Choosing N-representability conditions beyond P, Q and G: one B–C σ bond and two C–H σ bonds of trimethylborane with its B–C4 bond stretched to 2.15 Å

Trimethylborane (C₃H₉B, SMILES CB(C)C, with its heavy atoms numbered from the left), with its B–C4 bond stretched from 1.58 to 2.15 Å. Bond lengths in Å: C4–H11, C4–H13 1.09. We keep 6 electrons in 6 localized RHF/cc-pVDZ orbitals, and freeze the other 26. Filled in the mean field: 1 = σ(C4–H11), 2 = σ(C4–H13), 3 = σ(B–C4). Empty: 4 = σ*(B–C4), 5 = σ*(C4–H13), 6 = σ*(C4–H11).

H = Σ h_pq E_pq + ½ Σ (pq|rs)(E_pq E_rs − δ_qr E_ps), where E_pq = a_p†a_q + b_p†b_q, and a and b annihilate up and down electrons. Our bounds are for this finite model, defined by these rounded integrals, with h_pq = h_qp, (pq|rs) = (qp|rs) = (rs|pq) and all others zero. Repulsion integrals under 15 were replaced by their mean field. All energies are in millihartree.
h11 = −2833, h22 = −2828, h33 = −2393, h44 = −1879, h55 = −1996, h66 = −1991, h12 = −154, h13 = −100, h14 = 45, h15 = −60, h16 = −319, h23 = −117, h24 = 44, h25 = −320, h26 = −58, h34 = 439, h35 = −21, h36 = −20, h45 = −23, h46 = −19, h56 = 33
(11|11) = 691, (11|22) = 403, (11|33) = 368, (11|44) = 352, (11|55) = 416, (11|66) = 630, (22|22) = 686, (22|33) = 370, (22|44) = 353, (22|55) = 627, (22|66) = 415, (33|33) = 522, (33|44) = 488, (33|55) = 376, (33|66) = 375, (44|44) = 504, (44|55) = 361, (44|66) = 360, (55|55) = 627, (55|66) = 427, (66|66) = 629
(12|12) = 16, (13|13) = 17, (14|14) = 16, (15|15) = 20, (16|16) = 151, (23|23) = 17, (24|24) = 16, (25|25) = 151, (26|26) = 20, (34|34) = 135, (35|35) = 18, (36|36) = 18, (45|45) = 17, (46|46) = 17, (56|56) = 21
(11|12) = 20, (11|25) = 92, (11|26) = 29, (11|34) = −109, (11|35) = −16, (11|36) = 27, (11|45) = 24, (22|12) = 21, (22|15) = 30, (22|16) = 91, (22|23) = 15, (22|34) = −107, (22|35) = 27, (22|36) = −17, (22|46) = 25, (33|13) = 21, (33|14) = −22, (33|16) = 77, (33|23) = 22, (33|24) = −22, (33|25) = 76, (33|34) = −36, (33|56) = −20, (44|14) = −19, (44|16) = 77, (44|23) = 15, (44|24) = −18, (44|25) = 77, (44|56) = −16, (55|15) = 21, (55|16) = 99, (55|34) = −114, (55|35) = 19, (55|46) = 20, (66|25) = 99, (66|26) = 21, (66|34) = −116, (66|36) = 19, (66|45) = 18
(12|15) = 15, (12|26) = 15, (13|14) = −15, (15|56) = 18, (16|25) = 39, (16|34) = −42, (23|24) = −15, (25|34) = −42, (26|56) = 18, (35|45) = −16, (36|46) = −16

How cheaply can we bound the energy E of the lowest singlet to within 0.2? The variational 2-RDM (two-electron reduced density matrix) lower bound, or bootstrap, is a semidefinite program. Its unknowns are the one- and two-body moments (expectation values), and it minimizes ⟨H⟩ under conditions that the true state meets. The moments that it finds, the minimizer, need not be those of any state. They can be taken real, and averaged over spin rotations. We start with the sum rules ⟨N⟩ = 6, ⟨E_pq N⟩ = 6⟨E_pq⟩ and ⟨S²⟩ = 0, and with ⟨O†O⟩ ≥ 0 for every O that removes two electrons (the P condition), adds two (Q) or moves one (G). At each step we try further conditions, going on to larger ones, up to a limit, if none gains much. We shortlist them by their results, and from that list keep the cheapest that meets the target, or else the cheapest that gains at least two thirds as much as the best.

For orbital 1, say, α1 = a1†a1, β1 = b1†b1, α1′ = 1 − α1, n1 = E11, m1 = 2 − n1, S1 is its spin, and z1, s1 and d1 project on zero, single and double occupation. A configuration lists the number of electrons in each orbital. The upper bound comes from a trial state, here the lowest singlet eigenvector, at −9800.897. Its main configurations, with their weights rounded down, are 222000 95.9%, 220200 2.0%, 202020 0.73%, 022002 0.71%, 211110 0.14%, 121101 0.14%. Numbers are computed in floating point unless they are called proved. Proved bounds are rounded outwards. Unproved energies and gains can be off by 1 in their last digit, as we round them so that they add up. Working uses the printed numbers, an expectation value given without working uses the unrounded moments, and a 0 may be a small number rounded.

Step 1. P, Q and G give −9803.360, which leaves a gap of 2.463. We show a few of the moments, rounded, in units of 10⁻⁴. We mostly pick ones that differ a lot from the trial state's, or that a test below depends on.
moment | meaning | trial state | minimizer
m1m3 | holes in σ(C4–H11) times holes in σ(B–C4) | 28 | 116
m2m3 | holes in σ(C4–H13) times holes in σ(B–C4) | 27 | 119
m3n5 | holes in σ(B–C4) times electrons in σ*(C4–H13) | 28 | 120
E31² | a pair from σ(C4–H11) to σ(B–C4) | 37 | 103
E32² | a pair from σ(C4–H13) to σ(B–C4) | 36 | 105
E52² | a pair from σ(C4–H13) to σ*(C4–H13) | −1741 | −1802
E61² | a pair from σ(C4–H11) to σ*(C4–H11) | −1721 | −1780
Against the trial state, the minimizer changes the terms of H that move no electrons by +3.51. Among the others, it saves most on moving a pair from σ(C4–H13) to σ*(C4–H13) (−0.92), then a pair from σ(C4–H11) to σ*(C4–H11) (−0.89), then a pair from σ(B–C4) to σ*(C4–H13) (−0.50).
With K = n4 + n5 + n6 electrons excited, ⟨K(K − 1)⟩/⟨K⟩ would be 1 for double excitations alone. It is 1.05 in the trial state and 1.63 in the minimizer, whose excitations come in larger bunches.

Erdahl's T1 condition is ⟨O†O + OO†⟩ ≥ 0 for any sum O of products of three annihilators. The three-body terms cancel. T2 is like T1, but for products of a creator followed by two annihilators. The negative eigenvalues of the whole T1 matrix, over spin orbitals, add up to −926 in those units, with most weight on products of the orbitals 234 (7%), 134 (7%), 345 (7%) and 346 (6%). Those of T2 add up to −4658, led by 2†34 (3%), 1†34 (3%), 3†25 (3%) and 5†34 (3%).

To find the numbered tests, we scan thousands of simple inequalities at the minimizer, and pick a few that it breaks, favouring short ones with a large estimated gain. For contrast, we sometimes add one that it meets.

(1) This tests the amplitude for moving a pair from σ(C4–H11) to σ(B–C4) with the T2 operators u = b1†a3a4, v = b4†a4a6 and w = b3†a1a4, writing (u,v) for ⟨u†v + vu†⟩.
(u,u) = ⟨β1′α3α4 + β1α3′α4′⟩ = ⟨½ m3 − ¼ m1m3 + ¼ m1n4 − ¼ m3n4 + ⅓ S1·S3 + ⅓ S1·S4 + ⅓ S3·S4⟩ = ½(475) − ¼(116) + ¼(113) − ¼(920) + ⅓(7) + ⅓(−11) + ⅓(−19) ≈ −0.9, which is already impossible
(v,v) = ⟨α4β4′α6 + α4′β4α6′⟩ = ⟨½ n4 − d4 + ⅔ S4·S6⟩ = ½(481) − 226 + ⅔(9) = 20.5
(w,w) = ⟨α1β3′α4 + α1′β3α4′⟩ = ⟨½ m1 − ¼ m1m3 − ¼ m1n4 + ¼ m3n4 + ⅓ S1·S3 + ⅓ S1·S4 + ⅓ S3·S4⟩ = ½(201) − ¼(116) − ¼(113) + ¼(920) + ⅓(7) + ⅓(−11) + ⅓(−19) ≈ 266
(u,v) = ⟨a6†b1†b4a3⟩ = ⟨⅙ E13E64 + ⅓ E63E14⟩ = ⅙(6) + ⅓(9) = 4
(u,w) = ⟨−a3†b3†b1a1⟩ = ⟨−½ E31²⟩ = −½(103) = −51.5
(v,w) = ⟨a6†b3†b4a1⟩ = ⟨⅙ E31E64 + ⅓ E61E34⟩ = ⅙(56) + ⅓(−215) ≈ −62
For O = 8u + 3v + 2w, (O,O) = 64(−0.9) + 9(20.5) + 4(266) + 48(4) + 32(−51.5) + 12(−62) ≈ −1009, which is impossible. The trial state gives 374.

(2) This tests the amplitude for moving a pair from σ(C4–H13) to σ(B–C4) with the T2 operators u = E23a4, v = E24a3 and w = E32a4.
(u,u) = ⟨m3 − ½ m2m3 + ½ m2n4 − ½ m3n4 − 2 S2·S3⟩ = 475 − ½(119) + ½(112) − ½(920) − 2(9) = −6.5, which is already impossible
(v,v) = ⟨m3 − ½ m2m3 + ½ m2n4 − ½ m3n4 − 2 S2·S4⟩ = 475 − ½(119) + ½(112) − ½(920) − 2(−10) = 31.5
(w,w) = ⟨m2 − ½ m2m3 − ½ m2n4 + ½ m3n4 − 2 S2·S3⟩ = 203 − ½(119) − ½(112) + ½(920) − 2(9) = 529.5
(u,v) = ⟨−½ m3 + ¼ m2m3 − ¼ m2n4 + ¼ m3n4 + S2·S3 + S2·S4 − S3·S4⟩ = −½(475) + ¼(119) − ¼(112) + ¼(920) + 9 + (−10) − (−19) = 12.25
(u,w) = ⟨E32²⟩ = 105
(v,w) = ⟨−½ E32²⟩ = −½(105) = −52.5
For O = 4u − v − w, (O,O) = 16(−6.5) + 31.5 + 529.5 − 8(12.25) − 8(105) + 2(−52.5) = −586, which is impossible. The trial state gives 568.

(3) An orbital that is empty or doubly occupied acts as a spin ½ (Anderson's pseudospin), which adding a pair flips. W = ¼[(n1 − 1)(n2 − 1) + (E12² + E21²)] is a product of the pseudospins of σ(C4–H11) and σ(C4–H13). It is ¼ or −¾ if neither is singly occupied, and otherwise 0. So W ≤ ¼(1 − s1).
⟨¼(1 − s1) − W⟩ = ⟨¼ m2 + ½ z1 − ¼ m1m2 − ½ E21²⟩ = ¼(203) + ½(88) − ¼(79) − ½(74) = 38, so it holds. The trial state gives 66.

Braces limit O to some orbitals. Three sets in braces give the orbitals for each of O's three factors. Doublet or quartet limits O to that spin. We can ask that a few orbitals have a positive reduced density matrix, with only the electron numbers and spins that the other orbitals can complete. Its higher moments are new unknowns, shared with any other condition on those orbitals.
A condition's cost is its number of Lagrange multipliers: one for an equation or inequality, and r(r + 1)/2 for each spin block with r rows, which makes 2034 for P, Q and G. Its least eigenvalue is that of its matrix at the current minimizer, in the moments' units, with a row for each distinct product of operators. Its gain is the rise in the bound when we add it and solve again. A density matrix has a row for each allowed state. Higher moments are chosen to make the least eigenvalue as large as possible, even where kept conditions share them.
To search for good orbitals for a type of condition, we estimate the gains of many choices, solve with up to three of the most promising, and list the best. Other candidates may just take the orbitals of a numbered test. In all we solve with 16 conditions, and list 9.
condition | cost | least eigenvalue | gain
(1) with any coefficients | 6 | −13 | 0.131
T2 on {2,3}†{4}{2,3} | 46 | −14 | 0.116
quartet T1 on {1,3,4,5,6} | 55 | −5.5 | 0.190
T2 on {1,3,4}†{4}{1,3,6} | 216 | −14 | 0.170
density matrices of all pairs | 225 | −2.2 | 0.010
density matrices of {1,3,4}, {1,5,6} and {2,5,6} | 315 | −1.5 | 0.598
T2 on {3,5,6}†{1,2}{5,6} | 378 | −15 | 0.283
T1 on {2,3}{4,5,6}{3,4,5,6} | 423 | −23 | 0.830
T2 on {2,3,4} | 423 | −18 | 0.183
We keep the density matrices of {1,3,4}, {1,5,6} and {2,5,6}, and the gap falls to 1.865.

Step 2.
moment | meaning | trial state | minimizer
d5 | σ*(C4–H13) doubly occupied | 79 | 89
m2n4 | holes in σ(C4–H13) times electrons in σ*(B–C4) | 30 | 123
n4n5 | electrons in σ*(B–C4) times electrons in σ*(C4–H13) | 25 | 110
S4·S5 | spin correlation of σ*(B–C4) and σ*(C4–H13) | 0 | 10
E52² | a pair from σ(C4–H13) to σ*(C4–H13) | −1741 | −1789
⟨K(K − 1)⟩/⟨K⟩ is 1.45, against 1.05 in the trial state.

The negative eigenvalues of T1 add up to −663, led by 234 (11%), 134 (10%), 256 (8%) and 156 (8%). Those of T2 add up to −3050, led by 5†34 (4%), 3†25 (4%), 4†25 (3%) and 2†34 (3%).

(4) W = S2·S5 − S4·S5 vanishes unless σ*(C4–H13) has an unpaired electron. If only orbital 2 has one too, W ≥ −¾, and if only 4 has, W ≥ −¼. If both have, W is 0 in the quartet and ±½√3 in the doublets. So, rounding down, W ≥ −⅞ s5.
⟨⅞ s5 + S2·S5 − S4·S5⟩ = ⅞(22) + (−16) − 10 = −6.75, which is impossible. The trial state gives 3. Mixing in 6.75/9.75 ≈ 69% of the trial state would repair it, so alone it can close at most that much of the gap.

(5) Let T = S3 + S5 + S6, the spin of σ(B–C4), σ*(C4–H13) and σ*(C4–H11), and X = s3 − s5 − s6. If just 3 is singly occupied, X = 1 and a spin is left over, so T² ≥ ¾. Otherwise X ≤ 0. So T² ≥ ¾X.
⟨T² − ¾X⟩ = ⟨(3/2) s5 + (3/2) s6 + 2 S3·S5 + 2 S3·S6 + 2 S5·S6⟩ = (3/2)(22) + (3/2)(26) + 2(−11) + 2(−2) + 2(−2) = 42, so it holds. The trial state gives 72.

T2′ extends T2 by letting each of its two squares add its own single annihilators, on any of the same orbitals, to O.
(6) This tests the amplitude for moving a pair from σ*(B–C4) to σ*(C4–H13) with the T2′ operators u = a5†a3a4, v = b4†a3b5 and w = β1′a4.
(u,u) = ⟨α3α4α5′ + α3′α4′α5⟩ = ⟨½ n4 − ¼ m3n4 + ¼ m3n5 − ¼ n4n5 + ⅓ S3·S4 − ⅓ S3·S5 − ⅓ S4·S5⟩ = ½(482) − ¼(917) + ¼(103) − ¼(110) + ⅓(−20) − ⅓(−11) − ⅓(10) ≈ 3.7
(v,v) = ⟨α3β4′β5 + α3′β4β5′⟩ = ⟨½ n5 + ¼ m3n4 − ¼ m3n5 − ¼ n4n5 + ⅓ S3·S4 − ⅓ S3·S5 − ⅓ S4·S5⟩ = ½(200) + ¼(917) − ¼(103) − ¼(110) + ⅓(−20) − ⅓(−11) − ⅓(10) ≈ 270
(w,w) = ⟨β1′α4 + β1′α4′⟩ = ⟨½ m1⟩ = ½(196) = 98
(u,v) = ⟨a5†b5†b4a4⟩ = ⟨½ E54²⟩ = ½(113) = 56.5
(u,w) = ⟨a5†a3β1′⟩ = ⟨⅓ E53m1 − ⅙ E51E13⟩ = ⅓(−74) − ⅙(−27) ≈ −20.2
(v,w) = 0
For O = 7u − v + w, (O,O) = 49(3.7) + 270 + 98 − 14(56.5) + 14(−20.2) − 2(0) = −524.5, which is impossible. The trial state gives 335. So alone it can close at most 524.5/859.5 ≈ 61% of the gap.

We solve with 17 conditions, and list 11.
condition | cost | least eigenvalue | gain
(6) alone | 1 | – | 0.103
(4) alone | 1 | – | 0.006
(6) with any coefficients | 6 | −11 | 0.103
(4) for every choice of orbitals | 120 | – | 0.006
quartet T1 | 210 | −10 | 0.317
density matrices of all pairs | 225 | −2.4 | 0.005
density matrices of {2,3,4}, {2,3,5} and {3,4,5} | 315 | −1.4 | 0.298
T2 on {4,5}†{4,5}{1,2,3} | 378 | −17 | 0.134
T1 on {2,3}{4,5,6}{3,4,5,6} | 423 | −19 | 0.445
T2 on {2,3,4} | 423 | −14 | 0.114
T1 on {4,5}{1,2,3}{1,2,3,4} | 423 | −20 | 0.589
We keep T1 on {4,5}{1,2,3}{1,2,3,4}, and the gap falls to 1.276.

Step 3.
moment | meaning | trial state | minimizer
m2n4 | holes in σ(C4–H13) times electrons in σ*(B–C4) | 30 | 85
m2n5 | holes in σ(C4–H13) times electrons in σ*(C4–H13) | 334 | 355
n4n5 | electrons in σ*(B–C4) times electrons in σ*(C4–H13) | 25 | 79
E52² | a pair from σ(C4–H13) to σ*(C4–H13) | −1741 | −1774
E63m2 | an electron from σ(B–C4) to σ*(C4–H11), times holes in σ(C4–H13) | −4 | −71
⟨K(K − 1)⟩/⟨K⟩ is 1.35, against 1.05 in the trial state.

The negative eigenvalues of T1 add up to −339, led by 234 (11%), 156 (10%), 134 (9%) and 136 (9%). Those of T2 add up to −1493, led by 6†34 (4%), 2†16 (4%), 5†34 (4%) and 3†16 (3%).

(7) This tests the amplitude for moving an electron from σ(B–C4) to σ*(C4–H11) with the T2 operators u = b2†a1a6, v = b2†a1a3, w = b1†a2a6 and x = b2†a3a6.
(u,u) = ⟨α1β2′α6 + α1′β2α6′⟩ = ⟨½ m1 − ¼ m1m2 − ¼ m1n6 + ¼ m2n6 + ⅓ S1·S2 + ⅓ S1·S6 + ⅓ S2·S6⟩ = 4
(v,v) = ⟨α1β2′α3 + α1′β2α3′⟩ = ⟨½ m2 − ¼ m1m2 + ¼ m1m3 − ¼ m2m3 + ⅓ S1·S2 + ⅓ S1·S3 + ⅓ S2·S3⟩ = 84
(w,w) = ⟨β1′α2α6 + β1α2′α6′⟩ = ⟨½ m2 − ¼ m1m2 + ¼ m1n6 − ¼ m2n6 + ⅓ S1·S2 + ⅓ S1·S6 + ⅓ S2·S6⟩ = 154
(x,x) = ⟨β2′α3α6 + β2α3′α6′⟩ = ⟨½ m3 − ¼ m2m3 + ¼ m2n6 − ¼ m3n6 + ⅓ S2·S3 + ⅓ S2·S6 + ⅓ S3·S6⟩ = 213
(u,v) = ⟨−a6†a3α1′ + a6†a3β2′⟩ = ⟨−⅙ E63m1 + ⅓ E63m2 − ⅙ E61E13 − ⅙ E62E23⟩ = −21
(u,w) = ⟨−a2†b2†b1a1⟩ = ⟨−½ E21²⟩ = −19
(u,x) = ⟨−a3†a1 + a3†a1β2′ + a3†a1α6⟩ = ⟨−½ E31 + ⅓ E31m2 + ⅙ E31n6 − ⅙ E32E21 − ⅙ E61E36⟩ = −21
(v,w) = 0
(v,x) = ⟨−a6†a1β2′ + a6†a1α3′⟩ = ⟨−⅓ E61m2 + ⅙ E61m3 + ⅙ E62E21 + ⅙ E63E31⟩ = 2
(w,x) = ⟨−a3†b1†b2a2⟩ = ⟨−½ E12E32⟩ = 0
For O = 10u + 2v + w + x, (O,O) = 100(4) + 4(84) + 154 + 213 + 40(−21) + 20(−19) + 20(−21) + 4(0) + 4(2) + 2(0) = −529, which is impossible. The trial state gives 373. So alone it can close at most 529/902 ≈ 59% of the gap.

(8) This tests the amplitude for moving an electron from σ*(B–C4) to σ*(C4–H11) with the T2′ operators u = n5a1, v = m2a1, w = E46a1 and x = E12a2.
(u,u) = ⟨n5 + 2 d5⟩ = 195 + 2(84) = 363
(v,v) = ⟨m2 + 2 z2⟩ = 196 + 2(84) = 364
(w,w) = ⟨n6 + ½ m1n4 − ½ m1n6 − ½ n4n6 − 2 S4·S6⟩ = 190 + ½(82) − ½(346) − ½(72) − 2(−1) = 24
(x,x) = ⟨½ m1 + z2 − ½ m1m2⟩ = ½(194) + 84 − ½(49) = 156.5
(u,v) = ⟨m2n5⟩ = 355
(u,w) = ⟨E64n5⟩ = −14
(u,x) = 0
(v,w) = ⟨E64m2⟩ = 15
(v,x) = ⟨E21²⟩ = 38
(w,x) = 0
For O = 4u − 4v + 3w + x, (O,O) = 16(363) + 16(364) + 9(24) + 156.5 − 32(355) + 24(−14) + 8(0) − 24(15) − 8(38) + 6(0) = −355.5, which is impossible. The trial state gives 342. So alone it can close at most 355.5/697.5 ≈ 51% of the gap.

We solve with 25 conditions, and list 12. From a long list like this one we also drop some at random, but never the best of all.
condition | cost | least eigenvalue | gain
(8) alone | 1 | – | 0.017
(7) alone | 1 | – | 0.057
(8) with any coefficients | 10 | −8.0 | 0.018
T2 on {1,2} | 39 | 11 | 0.000
density matrices of all pairs | 225 | 0.17 | 0.000
T2 on {1,2}†{3,6}{1,2,3} | 308 | −5.6 | 0.068
T1 on {1,2}{5,6}{3,4,6} | 308 | −8.2 | 0.110
density matrices of {1,2,5}, {1,2,6}, {1,3,6} and {3,4,6} | 420 | −0.52 | 0.129
T1 on {2,3}{4,5,6}{3,4,5,6} | 423 | −9.6 | 0.128
quartet T2 on {1,2,3,4,5,6}†{1,5,6}{2,5,6} | 666 | −7.8 | 0.237
T1 on {1,2,3,4,6} | 875 | −16 | 0.348
T1 on {1,2,3}{1,3,6}{1,3,4,5} | 1039 | −17 | 0.251
We keep quartet T2 on {1,2,3,4,5,6}†{1,5,6}{2,5,6}, and the gap falls to 1.039.

Step 4.
moment | meaning | trial state | minimizer
m1m2 | holes in σ(C4–H11) times holes in σ(C4–H13) | 15 | 49
m1n6 | holes in σ(C4–H11) times electrons in σ*(C4–H11) | 326 | 343
m2n4 | holes in σ(C4–H13) times electrons in σ*(B–C4) | 30 | 85
n4n5 | electrons in σ*(B–C4) times electrons in σ*(C4–H13) | 25 | 79
E41E63 | electrons from σ(C4–H11) to σ*(B–C4) and from σ(B–C4) to σ*(C4–H11) | −417 | −591
Against the trial state, the minimizer changes the terms of H that move no electrons by +2.25. Among the others, it saves most on moving two electrons from σ(C4–H11) and σ(B–C4) to σ*(B–C4) and σ*(C4–H11) (−0.45), then two electrons from σ(C4–H13) and σ(B–C4) to σ*(B–C4) and σ*(C4–H13) (−0.39), then a pair from σ(C4–H13) to σ*(C4–H13) (−0.37).
⟨K(K − 1)⟩/⟨K⟩ is 1.33, against 1.05 in the trial state.

The negative eigenvalues of T1 add up to −203, led by 234 (15%), 156 (10%), 134 (10%) and 256 (8%). Those of T2 add up to −944, led by 6†34 (6%), 5†34 (5%), 2†16 (4%) and 3†36 (3%).

(9) This tests the amplitude for moving an electron from σ(C4–H11) to σ(B–C4) with the T2 operators u = b2†a1a6, v = b1†a2a6, w = b2†a1a3 and x = b2†a3a6.
(u,u) = ⟨α1β2′α6 + α1′β2α6′⟩ = ⟨½ m1 − ¼ m1m2 − ¼ m1n6 + ¼ m2n6 + ⅓ S1·S2 + ⅓ S1·S6 + ⅓ S2·S6⟩ = 3
(v,v) = ⟨β1′α2α6 + β1α2′α6′⟩ = ⟨½ m2 − ¼ m1m2 + ¼ m1n6 − ¼ m2n6 + ⅓ S1·S2 + ⅓ S1·S6 + ⅓ S2·S6⟩ = 152
(w,w) = ⟨α1β2′α3 + α1′β2α3′⟩ = ⟨½ m2 − ¼ m1m2 + ¼ m1m3 − ¼ m2m3 + ⅓ S1·S2 + ⅓ S1·S3 + ⅓ S2·S3⟩ = 81
(x,x) = ⟨β2′α3α6 + β2α3′α6′⟩ = ⟨½ m3 − ¼ m2m3 + ¼ m2n6 − ¼ m3n6 + ⅓ S2·S3 + ⅓ S2·S6 + ⅓ S3·S6⟩ = 214
(u,v) = ⟨−a2†b2†b1a1⟩ = ⟨−½ E21²⟩ = −17
(u,w) = ⟨−a6†a3α1′ + a6†a3β2′⟩ = ⟨−⅙ E63m1 + ⅓ E63m2 − ⅙ E61E13 − ⅙ E62E23⟩ = −13
(u,x) = ⟨−a3†a1 + a3†a1β2′ + a3†a1α6⟩ = ⟨−½ E31 + ⅓ E31m2 + ⅙ E31n6 − ⅙ E32E21 − ⅙ E61E36⟩ = −18
(v,w) = 0
(v,x) = ⟨−a3†b1†b2a2⟩ = ⟨−½ E12E32⟩ = 0
(w,x) = ⟨−a6†a1β2′ + a6†a1α3′⟩ = ⟨−⅓ E61m2 + ⅙ E61m3 + ⅙ E62E21 + ⅙ E63E31⟩ = 3
For O = 9u + v + w + x, (O,O) = 81(3) + 152 + 81 + 214 + 18(−17) + 18(−13) + 18(−18) + 2(0) + 2(0) + 2(3) = −168, which is impossible. The trial state gives 147. So alone it can close at most 168/315 ≈ 53% of the gap.

We solve with 18 conditions, and list 11.
condition | cost | least eigenvalue | gain
(9) alone | 1 | – | 0.032
quartet T1 | 210 | −3.5 | 0.052
T2′ on {2,4,6}†{1}{4,6} | 231 | −1.5 | 0.007
T2 on {1,2}†{3,6}{1,2,3} | 308 | −2.6 | 0.046
density matrices of {1,3,6}, {1,4,6}, {2,3,5} and {2,4,5} | 420 | −0.36 | 0.076
T2 on {1,3,6} | 423 | −1.3 | 0.005
density matrix of {1,2,3,6} | 860 | −0.31 | 0.311
T1 on {1,2,3,4,6} | 875 | −11 | 0.223
T2 on {1,2,3,4,5,6}†{1,6}{3,6} | 1074 | −5.7 | 0.050
T2′ on {1,2,3,4,5,6}†{6}{1,2,3,4} | 2130 | −3.9 | 0.100
all of T1 | 2695 | −17 | 0.501
We keep all of T1, and the gap falls to 0.538.

Step 5.
moment | meaning | trial state | minimizer
m1n5 | holes in σ(C4–H11) times electrons in σ*(C4–H13) | 18 | 38
m2n6 | holes in σ(C4–H13) times electrons in σ*(C4–H11) | 18 | 37
n5n6 | electrons in σ*(C4–H13) times electrons in σ*(C4–H11) | 13 | 34
E41E63 | electrons from σ(C4–H11) to σ*(B–C4) and from σ(B–C4) to σ*(C4–H11) | −417 | −470
E52E43 | electrons from σ(C4–H13) to σ*(C4–H13) and from σ(B–C4) to σ*(B–C4) | 780 | 822

The negative eigenvalues of T2 add up to −122, led by 4†34 (9%), 5†25 (8%), 6†16 (7%) and 3†34 (7%).

We solve with 10 conditions, and list 8.
condition | cost | least eigenvalue | gain
density matrices of all pairs | 225 | 0.06 | 0.000
density matrix of {1,2,3,6} | 860 | −0.07 | 0.044
density matrices of {1,2,3,4} and {1,2,3,6} | 1720 | −0.07 | 0.059
T2 on {2,3,5,6}†{1,2,5,6}{1,2,5,6} | 2380 | −0.24 | 0.001
T2′ on {1,2,3,6} | 2928 | −1.5 | 0.005
quartet T2 | 4095 | −0.79 | 0.036
T2′ on {1,2,3,5,6} | 10455 | −2.6 | 0.059
all of T2 | 27531 | −7.0 | 0.490
We keep all of T2, and the gap falls to 0.048.

These five additions cost 31630, and meet the target. Leaving out each addition in turn would lose 0.000, 0.000, 0.000, 0.001 and 0.490. So all of T1, the costliest that the target can spare, could now be dropped, which would save 2695 and leave a gap of 0.049. For comparison, P, Q and G would leave 0.587 with all of T1 at a cost of 2695, or 0.049 with all of T2′ at a cost of 30201.

For the conditions that we kept, the Lagrange multipliers write H as a constant plus terms with nonnegative expectation values (a sum-of-squares certificate, too long to print). Rounding them and the trial state, checking in exact arithmetic and rounding the result outwards proves −9800.946 ≤ E ≤ −9800.897.
Evaluating the certificate in the trial state shows where the remaining gap is, rounded so as to add up: 0.001 in Q, 0.024 in G, 0.002 in all of T1 and 0.021 in all of T2. The other conditions have under 0.001 each.